Two electrons in CH₄⁸⁺, with neighbouring nuclei 0.4 bohr apart

Nuclei of charges 6, 1, 1, 1 and 1 are fixed with the last four 0.4 bohr from the first, in tetrahedral directions. In atomic units and in the continuum, an electron has h = −∇²/2 − Σ Zₖ/rₖ. Bound the lowest level E of H = h₁ + h₂ + 1/r₁₂.

Final and intermediate bounds are rounded outwards (lower ones down, upper ones up). Gaps come from the printed bounds.

1. The united atom. Sharing the kinetic energy and the repulsion as 3/5, 1/10, 1/10, 1/10, 1/10 makes H an average of ions of charge 10. Their bare ground state has ⟨r₁₂⟩ = 7/32, so Bazley's projection gives E ≥ −100 + min(32/7, 75/2) = −668/7 ≥ −95.43.

2. The two lowest levels e₁ and e₂ of h. With K = (κ² − ∇²)/2, each 1/rₖ is K/κ on e^(−κrₖ) and at most K/(2κ) on its K-orthogonal complement (Coulomb Sturmians). In K's inner product their normalized overlap is S = (1 + κd)e^(−κd) at distance d. So h's nth level is at least −κ²/2 if Σ Zₖ + λₙ ≤ 2κ, where λₙ is the nth largest eigenvalue of SₖₗZₗ.
At κ = 8.07, S is at most 0.1676 (d = 0.4) and 0.0323 (d = 0.4√(8/3)), and λ₁ is at most the largest row sum with the weights 1, 0.2, 0.2, 0.2, 0.2:
nucleus 1: 6 + 0.8·0.1676 ≤ 6.135
nuclei 2, 3, 4 and 5: 1 + (6·0.1676 + 0.6·0.0323)/0.2 ≤ 6.125
As 10 + 6.135 ≤ 2·8.07, e₁ ≥ −8.07²/2 ≥ −32.57.
At κ = 5.68, S, rounded up by less than 0.001, is 0.338 and 0.116, and by interlacing λ₂ is at most the largest absolute row sum after removing nucleus 1:
nuclei 2, 3, 4 and 5: 1 + 3·0.116 = 1.348
As 10 + 1.348 ≤ 2·5.68, e₂ ≥ −16.14. Without repulsion, E ≥ −2·32.57 = −65.14.

3. Projecting on the unknown orbital. With Δ = e₂ − e₁, the dipole sum rule limits each coordinate's variance in h's ground state to 1/(2Δ), so ⟨r₁₂⟩ ≤ √(3/Δ) for two electrons in it. Bazley's bound 2e₁ + min(√(Δ/3), Δ) rises with both levels, so their lower bounds may stand in.
E ≥ −2·32.57 + min(√(16.43/3), 16.43) ≥ −62.80.

4. A trial state. Put both electrons in e^(−s) at nucleus 1, with s = 6r. Its kinetic energy is (1/2)·6², its self-repulsion is (5/8)·6, and its potential is 6·v(s), with v = 1/s − (1/s + 1)e^(−2s).
Charge 6 at the centre: v = 1.
Charge 4 at distance 0.4: s = 2.4 and v ≥ 0.40500.
So E ≤ 6² − 12·(6 + 4·0.40500) + (5/8)·6 = −51.69.

Result: −62.80 ≤ E ≤ −51.69. Relative to the trial state's total binding, 51.69, the gaps are 84.6% (united atom), 26.0% (no repulsion) and 21.5% (sum rule). A Gaussian basis gives e₁ ≈ −27.78 and e₂ ≈ −11.16 (uncertified), with which step 3 would give −53.21. Every triplet lies above −32.57 − 16.14 = −48.71, so at least 2.98 above E.

Second case. Nuclei of charges 6, 1, 1, 1 and 1 are fixed with the last four 0.8 bohr from the first, in tetrahedral directions.

1. The united atom. As in the last case.

2. The two lowest levels e₁ and e₂ of h.
At κ = 8.01, S is at most 0.0123 (d = 0.8) and 0.0004 (d = 0.8√(8/3)), and λ₁ is at most the largest row sum with the weights 1, 0.015, 0.015, 0.015, 0.015:
nucleus 1: 6 + 0.06·0.0123 ≤ 6.001
nuclei 2, 3, 4 and 5: 1 + (6·0.0123 + 0.045·0.0004)/0.015 ≤ 5.922
As 10 + 6.001 ≤ 2·8.01, e₁ ≥ −8.01²/2 ≥ −32.09.
At κ = 5.52, S, rounded up by less than 0.001, is 0.066 and 0.007, and by interlacing λ₂ is at most the largest absolute row sum after removing nucleus 1:
nuclei 2, 3, 4 and 5: 1 + 3·0.007 = 1.021
As 10 + 1.021 ≤ 2·5.52, e₂ ≥ −15.24. Without repulsion, E ≥ −2·32.09 = −64.18.

3. Projecting on the unknown orbital.
E ≥ −2·32.09 + min(√(16.85/3), 16.85) ≥ −61.82.

4. A trial state. Put both electrons in e^(−s) at nucleus 1, with s = 5.7r. Its kinetic energy is (1/2)·5.7², its self-repulsion is (5/8)·5.7, and its potential is 5.7·v(s), with v = 1/s − (1/s + 1)e^(−2s).
Charge 6 at the centre: v = 1.
Charge 4 at distance 0.8: s = 4.56 and v ≥ 0.21916.
So E ≤ 5.7² − 11.4·(6 + 4·0.21916) + (5/8)·5.7 ≤ −42.34.

Result: −61.82 ≤ E ≤ −42.34. Relative to the trial state's total binding, 42.34, the gaps are 125% (united atom), 51.6% (no repulsion) and 46.0% (sum rule). A Gaussian basis gives e₁ ≈ −23.00 and e₂ ≈ −9.12 (uncertified), with which step 3 would give −43.85.

Third case. Nuclei of charges 6, 1, 1, 1 and 1 are fixed with the last four 2 bohr from the first, in tetrahedral directions.

1. The united atom. As in the last case.

2. The two lowest levels e₁ and e₂ of h.
At κ = 8.01, S is at most 0.0001 (d = 2) and 0.0001 (d = 2√(8/3)), and λ₁ is at most the largest row sum with the weights 1, 0.01, 0.01, 0.01, 0.01:
nucleus 1: 6 + 0.04·0.0001 ≤ 6.001
nuclei 2, 3, 4 and 5: 1 + (6·0.0001 + 0.03·0.0001)/0.01 ≤ 1.061
As 10 + 6.001 ≤ 2·8.01, e₁ ≥ −8.01²/2 ≥ −32.09.
At κ = 5.51, S, rounded up by less than 0.001, is 0.001 and 0.001, and by interlacing λ₂ is at most the largest absolute row sum after removing nucleus 1:
nuclei 2, 3, 4 and 5: 1 + 3·0.001 = 1.003
As 10 + 1.003 ≤ 2·5.51, e₂ ≥ −15.19. Without repulsion, E ≥ −2·32.09 = −64.18.

3. Projecting on the unknown orbital.
E ≥ −2·32.09 + min(√(16.9/3), 16.9) ≥ −61.81.

4. A trial state. Put both electrons in e^(−s) at nucleus 1, with s = 5.7r. Its kinetic energy is (1/2)·5.7², its self-repulsion is (5/8)·5.7, and its potential is 5.7·v(s), with v = 1/s − (1/s + 1)e^(−2s).
Charge 6 at the centre: v = 1.
Charge 4 at distance 2: s = 11.4 and v ≥ 0.087719.
So E ≤ 5.7² − 11.4·(6 + 4·0.087719) + (5/8)·5.7 ≤ −36.34.

Result: −61.81 ≤ E ≤ −36.34. Relative to the trial state's total binding, 36.34, the gaps are 163% (united atom), 76.6% (no repulsion) and 70.1% (sum rule). A Gaussian basis gives e₁ ≈ −20.00 and e₂ ≈ −6.50 (uncertified), with which step 3 would give −37.88.